Exactly solvable pieces for the SU(4) Heisenberg model on the pendant-spin NiAs net, J = (1, 1, 1)

SU(4) spins, each with four colours, sit on the infinite NiAs net with one extra site hanging from every site. Its 3D cell has eight sites (A1, A2, B1, B2, C1, C2, D1, D2), and B1(−1,0,0) is B1 shifted by (−1,0,0) cells. Each cell's 16 bonds form three symmetry classes:
class 1, J₁ = 1: A1–B1, A1–B1(−1,0,0), A1–B1(0,1,0), A1–B2, A1–B2(1,0,0), A1–B2(0,−1,0), A2–B1, A2–B1(−1,0,0), A2–B1(0,1,0), A2–B2(0,0,1), A2–B2(1,0,1), A2–B2(0,−1,1) (making a connected net)
class 2, J₂ = 1: A1–C2, A2–C1 (to the pendant sites, making dimers)
class 3, J₃ = 1: B1–D2, B2–D1 (to the pendant sites, making dimers)
H = Σ J Pᵢⱼ counts each bond once, and Pᵢⱼ swaps two sites' colours. Bound the ground-state energy per site, e.

Decimal bounds are rounded outwards (lower ones down, upper ones up). Gaps and percentages come from the printed numbers.

Let pₖ be the mean of ⟨P⟩ over class k. The classes have 3/2, 1/4 and 1/4 bonds per site, so e = (3/2)p₁ + (1/4)p₂ + (1/4)p₃. An operator inequality on a small piece, averaged over its symmetry copies, constrains p₁, p₂ and p₃ in any state. Minimizing e under such constraints gives a lower bound. A piece's sites are numbered as listed. The sum C of all swaps within a set equals Σ (column − row) over the boxes of its Young diagram, which has at most four rows, and subsets' diagrams combine by the Littlewood–Richardson rule. Diagrams are given by row lengths, in the order of the C terms.

Single bonds allow −1 ≤ p₁, p₂, p₃ ≤ 1, so e ≥ −2, with the optimum p = (−1, −1, −1).

Stars.
(a) On the seven-arm star {A1, B1, B2, C2, B1(−1,0,0), B1(0,1,0), B2(1,0,0), B2(0,−1,0)}, P₁₂+P₁₃+P₁₄+P₁₅+P₁₆+P₁₇+P₁₈ = C(1…8) − C(2…8) has minimum −3, at [3,2,2,1] [3,2,2] (C = −4, −1), [3,3,1,1] [3,3,1] (C = −2, 1), [4,2,1,1] [4,2,1] (C = 0, 3) and others, and next −2. Its bonds 1–2, 1–3, 1–5, 1–6, 1–7, 1–8 (class 1) and 1–4 (class 2) give 6p₁ + p₂ ≥ −3, which the last optimum's −7 violates.
By p₃ ≥ −1 and (a), e = (1/4)p₃ + (1/4)(6p₁ + p₂) ≥ −1/4 − 3/4 = −1, now at p = (−1/3, −1, −1).

Complete multipartite pieces.
(b) On the complete bipartite graph of 2 + 3 sites {A1, A2, B1, B1(−1,0,0), B1(0,1,0)}, P₁₃+P₁₄+P₁₅+P₂₃+P₂₄+P₂₅ = C(1…5) − C(3…5) − C(1,2) has minimum −4, at [2,1³] [2,1] [1,1] (C = −5, 0, −1), and next −3, for example at [2,1³] [1³] [2] (C = −5, −3, 1). Its six bonds of class 1 give 6p₁ ≥ −4, which the last optimum's −2 satisfies.
They gain nothing, as p = (−1/3, −1, −1) still satisfies the one inequality kept for these pieces.

Trial states give upper bounds.
A group of n sites, antisymmetrized in n colours, has P = −1 inside. Between groups of n and m sites with s colours in common, ⟨P⟩ = s/(nm).
Colour {A1, C2} with 1,2, {A2, C1} with 1,2, {B1, D2} with 3,4 and {B2, D1} with 3,4, and repeat in every cell. Then p₁ = 0, p₂ = −1 and p₃ = −1, so e ≤ −1/2 = −0.5.
Colour {A1, B2, C2, D1} with 1,2,3,4 and {A2, B1, C1, D2} with 1,2,3,4, and repeat in every cell. Then p₁ = (2 × (−1) + 10 × 1/4)/12 = 1/24, p₂ = −1 and p₃ = −1, so e ≤ −7/16 = −0.4375.
Random colours have e = 1/2, and the first state gains 1 on that.

Each row keeps the pieces above it, except in the last column. Gaps run from the exact fractions above to the −1/2 of the first state, relative to that gain.
pieces added | inequalities kept for these pieces (the strongest for each left side) | e ≥ | gap | e ≥ from these and single bonds
single bonds | 6 | −2.0000 | 150% | −2.0000
stars | 9 | −1.0000 | 50% | −1.0000
complete multipartite pieces | 1 | −1.0000 | 50% | −1.5000
The last column also rests on:
  for complete multipartite pieces, e = (1/4)p₂ + (1/4)p₃ + (1/4)(6p₁) ≥ −1/4 − 1/4 − 1 = −3/2
Of the inequalities kept in all rows together, eight aren't printed above, as no bound in the table needs them.

So −1.0000 ≤ e ≤ −0.5000. The first state leaves slack 0 in p₃ ≥ −1 and 2 in (a). Multiplied by 1/4 and 1/4, that is 0% and 100% of the gap of 1/2. With e ≤ −1/2, the inequalities above force −0.667 ≤ p₁ ≤ 0.000.

With unweighted pieces alone, the bound depends on the number of colours as follows:
colours | inequalities that decide | e ≥
2 | 3p₁ + p₂ ≥ −1 (four-arm star); 3p₁ + p₃ ≥ −1 (four-arm star) | −1/2
3 | p₃ ≥ −1 (bond); 6p₁ + p₂ ≥ −2 (seven-arm star) | −3/4
4 | p₃ ≥ −1 (bond); 6p₁ + p₂ ≥ −3 (seven-arm star) | −1
5 | p₃ ≥ −1 (bond); 6p₁ + p₂ ≥ −4 (seven-arm star) | −5/4
6 | p₃ ≥ −1 (bond); 6p₁ + p₂ ≥ −5 (seven-arm star) | −3/2
8 | p₁ ≥ −1 (bond); p₂ ≥ −1 (bond); p₃ ≥ −1 (bond) | −2